The order of the low levels of two electrons on charges 3/2, 1/2, 1/2, 1/2 and 1/2 (centred square, R = 2.5 bohr)

Two electrons move in the continuum around fixed point charges: X(2), X(3), X(4) and X(5) go round a square, at a distance R from X(1) at its centre, where R = 2.5. In atomic units Ĥ = h₁ + h₂ + 1/r₁₂, with h = −∇²/2 − (3/2)/r_X(1) − (1/2)/r_X(2) − (1/2)/r_X(3) − (1/2)/r_X(4) − (1/2)/r_X(5). Energies omit the Coulomb energy among the centres, 4·(3/4)/2.5 + 4·(1/4)/3.536 + 2·(1/4)/5 ≈ 1.583. The point group is D4h, with X(1) at (0, 0, 0) and X(2) at (2.50, 0, 0) and the others placed by symmetry. Levels are numbered 1¹A₁g, 2¹A₁g, … in each sector. How much of their order can be proved?

Bounds are rounded outwards (lower ones down, upper ones up). Gaps come from the printed numbers.

The states of h below −0.282 are counted by the eigenvalues above 1 of its Birman–Schwinger kernel. Expanding that in 1425 Sturmians, with a bound on the rest, shows that eigenvalue number 31 is at most 0.964, so there are only 30: 6×a₁g + 5×eu + 4×a₂u + 2×b₁g + 2×b₂g + 2×eg + b₂u + b₁u. Gaussian orbitals |i⟩ approximate those, and 2×eu + b₁g + b₂g + 2×a₂u + eg + 3×a₁g more allow for correlation. Bounds on their residuals prove h ≥ Σ eᵢ|i⟩⟨i| − 0.282(1 − P), where P projects on all 43. These are the main ones used below, with their radius about the centre of charge, their mean inverse distance from each kind of centre (which shows where they sit) and their e:

orbital | √⟨r²⟩ | ⟨1/r_X(1)⟩ | ⟨1/r_X(2)⟩ | e
1a₁g | 1.15 | 1.50 | 0.40 | −1.9259
1eu | 2.56 | 0.49 | 0.41 | −1.0398
2a₁g | 3.02 | 0.57 | 0.38 | −0.9346
1a₂u | 2.61 | 0.50 | 0.32 | −0.8919
1b₁g | 3.3 | 0.35 | 0.41 | −0.7465
1b₂g | 3.8 | 0.32 | 0.30 | −0.6179
3a₁g | 3.9 | 0.31 | 0.27 | −0.5784
1eg | 4.0 | 0.30 | 0.27 | −0.5745
2eu | 5.0 | 0.30 | 0.24 | −0.5282

Without repulsion a configuration has its bare energy, the sum of its e. A state with an electron outside P is only known to lie above −1.9259 − 0.282 = −2.2079, a ceiling on every bound from these orbitals. Bazley's projection restores part of the repulsion: by Cauchy–Schwarz, 1/r₁₂ is at least the operator that is (Q r₁₂ Q)⁻¹ on a set Q of configurations and 0 elsewhere, so that replacement lowers every level. Here Q holds all 1849 products, and the true Ĥ in the same space gives upper bounds (32 s). Each gap is relative to the level's distance below the one-electron ion at −1.925.

level | leading configuration (uncertified) | its bare energy | lower | upper | gap
1¹A₁g | (1a₁g)² 88% | −1.9259 − 1.9259 = −3.8518 | −3.090 | −3.049 | 3.6%
1³Eu | 1a₁g 1eu 95% | −1.9259 − 1.0398 = −2.9657 | −2.578 | −2.572 | 0.93%
1¹Eu | 1a₁g 1eu 89% | −1.9259 − 1.0398 = −2.9657 | −2.532 | −2.521 | 1.8%
1³A₁g | 1a₁g 2a₁g 95% | −1.9259 − 0.9346 = −2.8605 | −2.515 | −2.509 | 1.0%
1³A₂u | 1a₁g 1a₂u 91% | −1.9259 − 0.8919 = −2.8178 | −2.436 | −2.431 | 0.99%
2¹A₁g | 1a₁g 2a₁g 70% | −1.9259 − 0.9346 = −2.8605 | −2.434 | −2.409 | 5.2%
1¹A₂u | 1a₁g 1a₂u 81% | −1.9259 − 0.8919 = −2.8178 | −2.401 | −2.393 | 1.7%
1³B₁g | 1a₁g 1b₁g 93% | −1.9259 − 0.7465 = −2.6724 | −2.357 | −2.349 | 1.9%
1¹B₁g | 1a₁g 1b₁g 92% | −1.9259 − 0.7465 = −2.6724 | −2.355 | −2.346 | 2.1%
1³B₂g | 1a₁g 1b₂g 88% | −1.9259 − 0.6179 = −2.5438 | −2.269 | −2.264 | 1.5%
1¹B₂g | 1a₁g 1b₂g 87% | −1.9259 − 0.6179 = −2.5438 | −2.268 | −2.263 | 1.5%
2³A₁g | 1a₁g 3a₁g 81% | −1.9259 − 0.5784 = −2.5043 | −2.241 | −2.237 | 1.3%
3¹A₁g | 1a₁g 3a₁g 82% | −1.9259 − 0.5784 = −2.5043 | −2.241 | −2.235 | 1.9%
1³Eg | 1a₁g 1eg 85% | −1.9259 − 0.5745 = −2.5004 | −2.239 | −2.235 | 1.3%
1¹Eg | 1a₁g 1eg 84% | −1.9259 − 0.5745 = −2.5004 | −2.239 | −2.234 | 1.6%
2³Eu | 1a₁g 2eu 76% | −1.9259 − 0.5282 = −2.4541 | −2.226 | −2.221 | 1.7%

The same calculation puts every other level at −2.213 or above, so exactly 6·1 + 2·2 + 5·3 + 3·6 = 43 states lie lower, counting each level's spin and spatial degeneracy. The proved order is 1¹A₁g < 1³Eu < 1¹Eu < 1³A₁g < {1³A₂u, 2¹A₁g} < 1¹A₂u < {1³B₁g, 1¹B₁g} < {1³B₂g, 1¹B₂g} < {2³A₁g, 3¹A₁g, 1³Eg, 1¹Eg} < 2³Eu, with overlapping enclosures in braces.

Separate Temple–Lehmann bounds with correlated Gaussians narrow 1¹A₁g to [−3.05487312, −3.05486691], 1³Eu to [−2.5739245, −2.5738381] and 1¹Eu to [−2.523330, −2.523216].

Where one configuration makes up at least half of both a triplet and a singlet of the same symmetry, the best of these enclosures test Hund's rule. The means are those of the pure configuration in each spin:

configuration | levels | ⟨r₁₂⟩ | ⟨1/r₁₂⟩ | singlet − triplet | lower level
1a₁g 1eu | 1³Eu, 1¹Eu | 2.75, 2.46 | 0.422, 0.518 | [0.0505081, 0.0507085] | triplet
1a₁g 2a₁g | 1³A₁g, 2¹A₁g | 3.06, 2.95 | 0.374, 0.508 | [0.075, 0.106] | triplet
1a₁g 1a₂u | 1³A₂u, 1¹A₂u | 2.76, 2.50 | 0.426, 0.518 | [0.030, 0.043] | triplet
1a₁g 1b₁g | 1³B₁g, 1¹B₁g | 3.30, 3.29 | 0.344, 0.358 | [−0.006, 0.011] | undecided
1a₁g 1b₂g | 1³B₂g, 1¹B₂g | 3.72, 3.71 | 0.309, 0.319 | [−0.004, 0.006] | undecided
1a₁g 3a₁g | 2³A₁g, 3¹A₁g | 3.84, 3.83 | 0.301, 0.310 | [−0.004, 0.006] | undecided
1a₁g 1eg | 1³Eg, 1¹Eg | 3.88, 3.87 | 0.298, 0.305 | [−0.004, 0.005] | undecided